Vibrational levels v = 0 to 6 of ¹³⁸La¹⁹F

The ¹Σ⁺ state of ¹³⁸La¹⁹F, not rotating, is modelled in cm⁻¹ on the whole line by

H = −2.272 d²/dx² + V, V = 35630y² + 700y³ + 1800y⁴ + 2100y⁵ + 2100y⁶, y = 1 − e⁻ˣ < 1.

Here x = 1.5(r − 2.075) for a bond length r in Å, and the reduced mass 16.698 u gives the kinetic coefficient K = 2.272. V was fitted to CCSD(T)/def2-TZVPP energies from 1.86 to 2.40 Å (rms error 0.3 cm⁻¹ about its unrounded minimum) and made to keep a single well outside that range; the rounded numbers define H.

Enclose the eigenvalues E₀ < … < E₆. Could a single Morse curve have these 7 levels? All claims are about this model, not about experiment.

Bounds, including derived ones and any figure marked "at least", are rounded outwards (lower ones down, upper ones up). Unless stated otherwise, widths and differences come from the printed numbers.

A lower bound on E₆ from a trial function needs one on E₇ first. The Morse curve M = 35700(y + 0.0008)² − 7 lies under V, since V − M ≈ 6.977 − 57.12y − 70y² + 700y³ + 1800y⁴ + 2100y⁵ + 2100y⁶ is never negative for y ≤ 1 (Sturm's theorem). Its levels, 570.0534(v + ½) − 2.272(v + ½)² − 7, are lower bounds by the min–max principle: E₀ ≥ 277.4, E₁ ≥ 842.9, E₂ ≥ 1403.9, E₃ ≥ 1960.3, E₄ ≥ 2512.2, E₅ ≥ 3059.5, E₆ ≥ 3602.3 and E₇ ≥ 4140.6.

As trial functions take φ_v = exp(−(125.2 − v)x − 125.6e⁻ˣ) L_v^(250.4 − 2v)(251.2e⁻ˣ), with L a Laguerre polynomial. They are the eigenfunctions of a Morse curve close to 35842(y + 0.000796)², and their mean energies ε and variances σ² are rational. Kato's inequalities, ε − σ²/(β − ε) ≤ E_v ≤ ε + σ²/(ε − α) for E_(v−1) ≤ α < ε < β ≤ E_(v+1), pass each level's best bound so far to its neighbour. Going down, the first step is 3613.9935 − 49.27/(4140.6 − 3613.9935) for E₆. Going up from E₀ ≤ 284.067, the first step is 849.0419 + 25.00/564.9749 for E₁.

v | ε | σ² | lower | upper
0 | 284.0668 | 10.43 | 284.048 | 284.067
1 | 849.0419 | 25.00 | 848.997 | 849.087
2 | 1409.9874 | 29.41 | 1409.934 | 1410.040
3 | 1966.9300 | 26.78 | 1966.881 | 1966.979
4 | 2519.8953 | 22.92 | 2519.853 | 2519.937
5 | 3068.9084 | 26.51 | 3068.859 | 3068.957
6 | 3613.9935 | 49.27 | 3613.899 | 3614.084

Lehmann's method uses all functions at once: if (H − λ)(H − 4140.6) is negative on a j-dimensional space, at least j levels lie between λ and 4140.6, and as at most 7 lie below that, E_(7−j) > λ. Take exp(−(119.2 + k)x − 125.6e⁻ˣ) for k = 0, …, N − 1, which span φ₀ to φ₆ at N = 7. With Ritz values from above, the widths for some of the levels, in parts per million of the fundamental (565.0 cm⁻¹), are as follows. The first row is the table above, and the others are taken before rounding. Only the first row's time includes optimizing the exponents.

functions | E₀ | E₁ | E₃ | E₄ | E₅ | E₆ | time
one each | 34 | 160 | 170 | 150 | 170 | 330 | 600 ms
N = 7 | <0.001 | <0.001 | 0.15 | 13 | 34 | 140 | 6 ms
N = 11 | <0.001 | <0.001 | <0.001 | <0.001 | 0.0018 | 3.7 | 10 ms
N = 15 | <0.001 | <0.001 | <0.001 | <0.001 | <0.001 | <0.001 | 10 ms

For v = 2, 3 and 4, ε is provably below E_v (by up to 0.0048), so the mean alone would have been a false upper bound. The best of these enclosures for ¹³⁸La¹⁹F, rounded outwards, are:

v | E_v | E_v − 2E_(v−1) + E_(v−2)
0 | [284.04916, 284.04917] | –
1 | [849.03400, 849.03401] | –
2 | [1409.98783, 1409.98784] | [−4.03103, −4.03099]
3 | [1966.93481, 1966.93482] | [−4.00687, −4.00683]
4 | [2519.89810, 2519.89811] | [−3.98371, −3.98367]
5 | [3068.89989, 3068.89990] | [−3.96152, −3.96148]
6 | [3613.96138, 3613.96139] | [−3.94032, −3.94028]

A Morse spectrum has equal second differences, so these levels are not one. Extrapolating it from the lowest three gives 15E₂ − 24E₁ + 10E₀ for v = 6. That lies in [3613.49281, 3613.49330], and is too low by at least 0.46 cm⁻¹.

Gaps and ratios use the printed bounds unless stated. Intermediate decimals and uncertified values are each rounded from full precision.